LiH³⁺ in a hard spheroid

Let r₁ and r₂ be the distances from z = −1 and z = 1 on the axis. An electron is kept to r₁ + r₂ < 6, with ψ = 0 on the boundary and H = −½∇² − 1/r₁ − 3/r₂, in atomic units. Enclose E, the lowest level with L_z = 2, in the 3D continuum.

Bounds are rounded outwards (lower ones down, upper ones up), as are the least and greatest ratios before they are added. Gaps come from the printed numbers.

Removing the wall and merging the charges gives E ≥ −8/9.

With ξ, η = (r₁ ± r₂)/2 and ψ = (x + iy)² f(ξ)g(η), 2r₁r₂(H − ε)ψ/ψ = α(ξ) + β(η), where
  αf = (1 − ξ²)f″ − 6ξf′ − (2εξ² + 8ξ)f,
  βg = (η² − 1)g″ + 6ηg′ + (2εη² − 4η)g.
For positive f and g that vanish at the wall, min α + min β ≥ 0 proves E ≥ ε, and max α + max β ≤ 0 proves E ≤ ε, since (H − ε)ψ/ψ then has one sign (Barta). Put ξ = 1 + 2t in f and η = 1 − 2t in g, with derivatives in t from now on. When a quotient's numerator and denominator are expanded in t^j(1 − t)^(n − j), it is a weighted mean of the ratios of their coefficients.

At ε = −0.3:
  αf = −(t + t²)f″ − (3 + 6t)f′ − (7.4 + 13.6t − 2.4t²)f, and a finite α needs f″(1) = −(9/2)f′(1),
  f = (1 − t)(30 − 53t + 39t² − 14t³ + 2t⁴) = 30 − 83t + 92t² − 53t³ + 16t⁴ − 2t⁵,
  α = (27 − 4.8t + 22.2t² − 148t³ + 169.2t⁴ − 60.8t⁵ + 4.8t⁶)/(30 − 53t + 39t² − 14t³ + 2t⁴),
  with ratios 27/30 ≈ 0.900, 157.2/127 ≈ 1.238, 403.2/224 ≈ 1.800, 432.8/212 ≈ 2.042, 215.4/114 ≈ 1.889, 60.4/33 ≈ 1.830, 9.6/4 ≈ 2.400.
  βg = −(t − t²)g″ − (3 − 6t)g′ − (4.6 − 10.4t + 2.4t²)g,
  g = 7 − 9t + 5t² − t³,
  β = (−5.2 + 20.2t − 48.4t² + 54.2t³ − 22.4t⁴ + 2.4t⁵)/(7 − 9t + 5t² − t³),
  with ratios −5.2/7 ≈ −0.743, −5.8/26 ≈ −0.223, −19.6/39 ≈ −0.503, −21.8/30 ≈ −0.727, −4.4/12 ≈ −0.367, 0.8/2 ≈ 0.400.
Since 0.90 − 0.75 > 0, E ≥ −0.3.

At ε = −0.1:
  αf = −(t + t²)f″ − (3 + 6t)f′ − (7.8 + 15.2t − 0.8t²)f,
  f = (1 − t)(28 − 47t + 33t² − 12t³ + 2t⁴) = 28 − 75t + 80t² − 45t³ + 14t⁴ − 2t⁵,
  α = (6.6 − 24t + 69.4t² − 111.6t³ + 93.2t⁴ − 40t⁵ + 1.6t⁶)/(28 − 47t + 33t² − 12t³ + 2t⁴),
  with ratios 6.6/28 ≈ 0.2357, 15.6/121 ≈ 0.1289, 48.4/218 ≈ 0.2220, 58/210 ≈ 0.2762, 33.8/114 ≈ 0.2965, 8.8/33 ≈ 0.2667, −4.8/4 ≈ −1.2000.
  βg = −(t − t²)g″ − (3 − 6t)g′ − (4.2 − 8.8t + 0.8t²)g,
  g = 15 − 18t + 9t² − 2t³,
  β = (−9 + 27.6t − 52.2t² + 54t³ − 24.8t⁴ + 1.6t⁵)/(15 − 18t + 9t² − 2t³),
  with ratios −9/15 ≈ −0.6000, −17.4/57 ≈ −0.3053, −31.8/87 ≈ −0.3655, −27/67 ≈ −0.4030, −8/26 ≈ −0.3077, −2.8/4 ≈ −0.7000.
Since 0.297 − 0.305 < 0, E ≤ −0.1.

Polynomials fitted to flatten α and β do better, and are checked exactly. Numerical solutions guide the fits and each ε. The ranges are taken at ε ≈ E, and gaps are relative to the free level's binding 1/2 for charge 3. Degrees 2 and 3 gave no enclosure.
degree | range of α | range of β | lower | upper | relative gap | seconds
4 | 0.56 | 0.0049 | −0.26 | −0.09 | 0.34 | 0.2
6 | 0.016 | 1.5e-5 | −0.1321 | −0.1296 | 0.0050 | 0.1
8 | 8.9e-4 | 2.3e-8 | −0.13095 | −0.13081 | 2.8e-4 | 0.1
11 | 6.7e-6 | 5.8e-13 | −0.1308818 | −0.1308807 | 2.2e-6 | 0.2
15 | 9.6e-9 | 8.0e-16 | −0.1308812652 | −0.1308812637 | 3.0e-9 | 0.2
α and β approach the separation constants 0.4142 and −0.4142 (uncertified).

Scaling the wall and both foci together:
focus's z | lower | upper
0.7 | 1.12362 | 1.12363
0.9 | 0.12300 | 0.12301
1 | −0.13089 | −0.13088
1.4 | −0.55708 | −0.55707